Anticommutation bounds for the Ising–Dzyaloshinskii–Moriya model on a wheel of 6 with spokes to alternate sites

With Pauli matrices X, Y, Z on 7 sites, H is the sum of
2ZᵢZⱼ + XᵢYⱼ − YᵢXⱼ on i–j = 1–2, 1–6, 1–7, 2–3, 3–4, 3–7, 4–5, 5–6, 5–7
Bound its lowest eigenvalue E₀.

Bounds, including those on the stars' eigenvalues, are rounded outwards (lower ones down, upper ones up). Percentages come from the printed bounds.

The 27 terms alone give E₀ ≥ −9×2 − 18×1 = −36. If strings P anticommute in pairs, (Σ cP)² = Σ c². Split H into such groups, and add up their minima:
  2Z₁Z₂ + X₁Y₆ − Y₁X₇ ≥ −√6
  X₁Y₂ − Y₁X₆ + 2Z₁Z₇ ≥ −√6
  −Y₁X₂ + 2Z₁Z₆ + X₁Y₇ ≥ −√6
  2Z₂Z₃ − Y₃X₄ + X₃Y₇ ≥ −√6
  X₂Y₃ + X₃Y₄ + 2Z₃Z₇ ≥ −√6
  −Y₂X₃ + 2Z₃Z₄ − Y₃X₇ ≥ −√6
  2Z₄Z₅ + X₅Y₆ − Y₅X₇ ≥ −√6
  X₄Y₅ + 2Z₅Z₆ + X₅Y₇ ≥ −√6
  −Y₄X₅ − Y₅X₆ + 2Z₅Z₇ ≥ −√6
So E₀ ≥ −9×√6 ≥ −22.046.

Or split H into stars, each with half of each of one site's bonds. Their lowest eigenvalues are at least −3.646 for {1,3,5,7} and −2.733 for {2,4,6}, so E₀ ≥ −22.783.

From above, take a stabilizer state with Z₁Z₂ = Z₁Z₆ = Z₁Z₇ = Z₂Z₃ = Z₃Z₄ = Z₄Z₅ = −1. Then Z₃Z₇ = Z₁Z₂·Z₁Z₇·Z₂Z₃ = −1, Z₅Z₆ = Z₁Z₂·Z₁Z₆·Z₂Z₃·Z₃Z₄·Z₄Z₅ = −1 and Z₅Z₇ = Z₁Z₂·Z₁Z₇·Z₂Z₃·Z₃Z₄·Z₄Z₅ = −1. The other 18 terms average 0, as each anticommutes with one of these (X₁Y₂ with Z₁Z₆, Y₁X₂ with Z₁Z₆, X₁Y₆ with Z₁Z₂, Y₁X₆ with Z₁Z₂, X₁Y₇ with Z₁Z₂, Y₁X₇ with Z₁Z₂, X₂Y₃ with Z₁Z₂, Y₂X₃ with Z₁Z₂, …). So E₀ ≤ −9×2 = −18.

Diagonalization certifies −20.61275 ≤ E₀ ≤ −20.61274. Relative to that upper bound, the groups are 7.0% off, the stars 11% and the stabilizer state 13%. A moment bound minimizes ⟨H⟩ requiring only ⟨O†O⟩ ≥ 0, for O in the span of 1 and:
  the 21 single Paulis (63 moments after symmetry): E₀ ≥ −32.393, 57% off
  the 27 terms, knowing only which anticommute (Lovász): E₀ ≥ −22.046, 7.0% off
  the terms, with their true products (234 moments): E₀ ≥ −21.715, 5.3% off
  + all strings on a site or bond (441 moments, 0.1 s): E₀ ≥ −21.033, 2.0% off
  + products of touching terms (1290 moments, 2 s): E₀ ≥ −20.61275, <0.001% off
  + products of any two terms (2025 moments, 15 s): E₀ ≥ −20.61275, <0.001% off

Uncertified means of each type of term:
term | Lovász | last relaxation | a ground state
ZZ | −0.817 | −0.869 | −0.869
XY | −0.408 | −0.276 | −0.276
YX | 0.408 | 0.276 | 0.276